Exactly solvable pieces for the spin-1/2 Heisenberg model on the J₁–J₂ square lattice, J = (1, 1/2)

Spins 1/2 sit on the infinite J₁–J₂ square lattice. Its 2D cell has one site (A), and A(1,0) is A shifted by (1,0) cells. Each cell's four bonds form two symmetry classes:
class 1, J₁ = 1: A–A(1,0), A–A(0,1) (first neighbours, making a connected net)
class 2, J₂ = 1/2: A–A(1,1), A–A(1,−1) (second neighbours, making separate nets)
H = Σ J Sᵢ·Sⱼ counts each bond once, with ħ = 1. Bound the ground-state energy per site, e.

Decimal bounds are rounded outwards (lower ones down, upper ones up). Gaps and percentages come from the printed numbers.

Let cₖ be the mean of ⟨S·S⟩ over class k. The classes have 2 and 2 bonds per site, so e = 2c₁ + c₂. An operator inequality on a small piece, averaged over its symmetry copies, constrains c₁ and c₂ in any state. Minimizing e under such constraints gives a lower bound. A piece's sites are numbered as listed, and a sum of spins shares its letter with its quantum number.

Single bonds allow −3/4 ≤ c₁, c₂ ≤ 1/4, so e ≥ −9/4, with the optimum c = (−3/4, −3/4).

Stars.
(a) On the four-arm star {A, A(1,0), A(−1,0), A(0,1), A(0,−1)}, K = S₂+S₃+S₄+S₅ and T = S₁+K give S₁·K = (1/2)T(T+1) − (1/2)K(K+1) − 3/8, with minimum −3/2 at (K, T) = (2, 3/2) (next −1 at (1, 1/2), then 0 at (0, 1/2)). Its four bonds of class 1 give 4c₁ ≥ −3/2, which the last optimum's −3 violates.
(b) On the eight-arm star {A, A(1,0), A(−1,0), A(0,1), A(0,−1), A(1,1), A(1,−1), A(−1,1), A(−1,−1)}, K = S₂+…+S₉ and T = S₁+K give S₁·K = (1/2)T(T+1) − (1/2)K(K+1) − 3/8, with minimum −5/2 at (K, T) = (4, 7/2) (next −2 at (3, 5/2), then −3/2 at (2, 3/2)). Its bonds 1–2, 1–3, 1–4, 1–5 (class 1) and 1–6, 1–7, 1–8, 1–9 (class 2) give 4c₁ + 4c₂ ≥ −5/2, which the last optimum's −6 violates.
By (a) and (b), e = (1/4)(4c₁) + (1/4)(4c₁ + 4c₂) ≥ −3/8 − 5/8 = −1, now at c = (−3/8, −1/4).

Simplices.
(c) On the triangle {A, A(1,0), A(0,−1)}, T = S₁+S₂+S₃ gives S₁·S₂ + S₁·S₃ + S₂·S₃ = (1/2)T(T+1) − 9/8, with minimum −3/4 at T = 1/2 (next 3/4 at 3/2). Its bonds 1–2, 1–3 (class 1) and 2–3 (class 2) give 2c₁ + c₂ ≥ −3/4, which the last optimum's −1 violates.
By (c), e = (2c₁ + c₂) ≥ −3/4, now at c = (−3/16, −3/8).

Complete multipartite pieces gain nothing, as c = (−1/4, −1/4) has the same energy and satisfies the earlier ones and all 4 inequalities kept for these pieces, which aren't listed here.

Pieces with weighted inner bonds.
(d) On the bow tie {A, A(1,0), A(0,−1), A(−1,0), A(0,1)}, K = S₂+S₃, L = S₄+S₅, M = K+L and T = S₁+M give 2S₁·M + S₄·S₅ + S₂·S₃ = T(T+1) − M(M+1) + (1/2)L(L+1) + (1/2)K(K+1) − 9/4, with minimum −5/2 at (K, L, M, T) = (0, 1, 1, 1/2) and (1, 1, 2, 3/2) (next −3/2 at (0, 0, 0, 1/2) and (1, 1, 1, 1/2)), up to swapping like groups of sites. Its bonds 1–2, 1–3, 1–4, 1–5 (class 1) and 2–3, 4–5 (class 2), counted with their weights, give 8c₁ + 2c₂ ≥ −5/2, which the last optimum's −5/2 just meets.
(e) On the 6-site piece {A, A(1,0), A(0,1), A(0,−1), A(1,1), A(1,−1)}, K = S₁+S₂, L = S₃+S₄+S₅+S₆ and T = K+L give K·L + 3S₁·S₂ = (1/2)T(T+1) − (1/2)L(L+1) + K(K+1) − 9/4, with minimum −9/4 at (K, L, T) = (0, 0, 0), (0, 1, 1), (0, 2, 2) and (1, 2, 1) (next −5/4 at (1, 1, 0)). Its bonds 1–2, 1–3, 1–4, 2–5, 2–6 (class 1) and 1–5, 1–6, 2–3, 2–4 (class 2), counted with their weights, give 7c₁ + 4c₂ ≥ −9/4, which the last optimum's −11/4 violates.
By (d) and (e), e = (1/18)(8c₁ + 2c₂) + (2/9)(7c₁ + 4c₂) ≥ −5/36 − 1/2 = −23/36, now at c = (−11/36, −1/36).

Trial states give upper bounds.
Put A up, reversing with each step along the second axis. Then 1 of 2 and 2 of 2 bonds are antiparallel, so c = (0, −1/4) and e ≤ −1/4 = −0.25.
On each antiparallel bond of class 1, with i up and j down, now apply exp(−2iθ SˣᵢSʸⱼ), and write s = sin θ, u = cos θ. These gates commute, and a partner of spin S shortens a site's mean spin by u^(2S). Summing 2S over a site's partners gives m = 2. With g = uᵐ⁻¹, a gated bond's ⟨S·S⟩ is multiplied by gᵢgⱼ + s(gᵢ + gⱼ), and any other's by u^(2S) for each partner that its ends don't share:
  c₁ = −(1/8)u² + (1/8)u⁴ − (1/4)su
  c₂ = −(1/4)u⁴
At s = 0.53, c ≈ (−0.137609, −0.129276) and e ≤ −0.4044.
Or isolate the tetrahedron {A, A(1,1), A(1,0), A(0,1)}, repeated by (2,0) and (0,2). Rotation-averaged ground states make all other bonds vanish. On {A, A(1,1), A(1,0), A(0,1)}, K = S₁+S₂, L = S₃+S₄ and T = K+L give K·L + (1/2)S₃·S₄ + (1/2)S₁·S₂ = (1/2)T(T+1) − (1/4)L(L+1) − (1/4)K(K+1) − 3/4, with minimum −7/4 at (K, L, T) = (1, 1, 0). So e ≤ (−7/4)/4 = −7/16 = −0.4375.

Each row keeps the pieces above it, except in the last column. Gaps run from the exact fractions above to the −7/16 of the product of pieces, relative to its magnitude.
pieces added | inequalities kept for these pieces (the strongest for each left side) | e ≥ | gap | e ≥ from these and single bonds
single bonds | 4 | −2.2500 | 414% | −2.2500
stars | 7 | −1.0000 | 129% | −1.0000
simplices | 1 | −0.7500 | 71% | −0.7500
complete multipartite pieces | 4 | −0.7500 | 71% | −1.0000
pieces with weighted inner bonds | 50 | −0.6389 | 46% | −0.6389
The last column also rests on:
  4c₁ ≥ −2, from equal weights on the square {A, A(1,1), A(1,0), A(0,1)} (opposite corners first)
  4c₁ + 4c₂ ≥ −2, from equal weights on the square pyramid {A, A(1,0), A(−1,0), A(0,1), A(0,−1)}
  for complete multipartite pieces, e = (1/4)(4c₁) + (1/4)(4c₁ + 4c₂) ≥ −1/2 − 1/2 = −1
Of the inequalities kept in all rows together, 55 aren't printed above, as no bound in the table needs them.

So −0.6389 ≤ e ≤ −0.4375. The product of pieces, with c = (−1/4, 1/16), leaves slack 5/8 in (d) and 3/4 in (e). Multiplied by 1/18 and 2/9, that is 17% and 83% of the gap of 29/144. With e ≤ −7/16, single bonds and the lettered inequalities force −0.375 ≤ c₁ ≤ 0.157.

Varying J₂ alone also uses:
  4c₂ ≥ −3/2, from equal weights on the four-arm star {A, A(1,1), A(1,−1), A(−1,1), A(−1,−1)}
  12c₁ + 8c₂ ≥ −4, from weights 2 (1–2, 1–3, 1–4, 1–5, 1–6, 1–7, 1–8, 1–9) and 1 (2–3, 4–5, 6–7, 8–9) on the four-triangle windmill {A, A(1,0), A(1,1), A(−1,0), A(−1,−1), A(0,1), A(−1,1), A(0,−1), A(1,−1)}
  8c₁ + 12c₂ ≥ −5, from weights 2 (1–2, 1–3, 1–4, 1–5, 1–6, 1–7, 1–8, 1–9) and 1 (6–8, 6–9, 7–8, 7–9) on the 9-site piece {A, A(1,1), A(1,−1), A(−1,1), A(−1,−1), A(1,0), A(−1,0), A(0,1), A(0,−1)}
The bound is then a broken line:
J₂ | optimal c | e ≥
0 to 1/4 | (−3/8, 1/4) | −3/4 + (1/2)J₂
1/4 to 4/7 | (−11/36, −1/36) | −11/18 − (1/18)J₂
4/7 to 2/3 | (−1/4, −1/8) | −1/2 − (1/4)J₂
2/3 to 3/2 | (−1/10, −7/20) | −1/5 − (7/10)J₂
3/2 to 2 | (−1/16, −3/8) | −1/8 − (3/4)J₂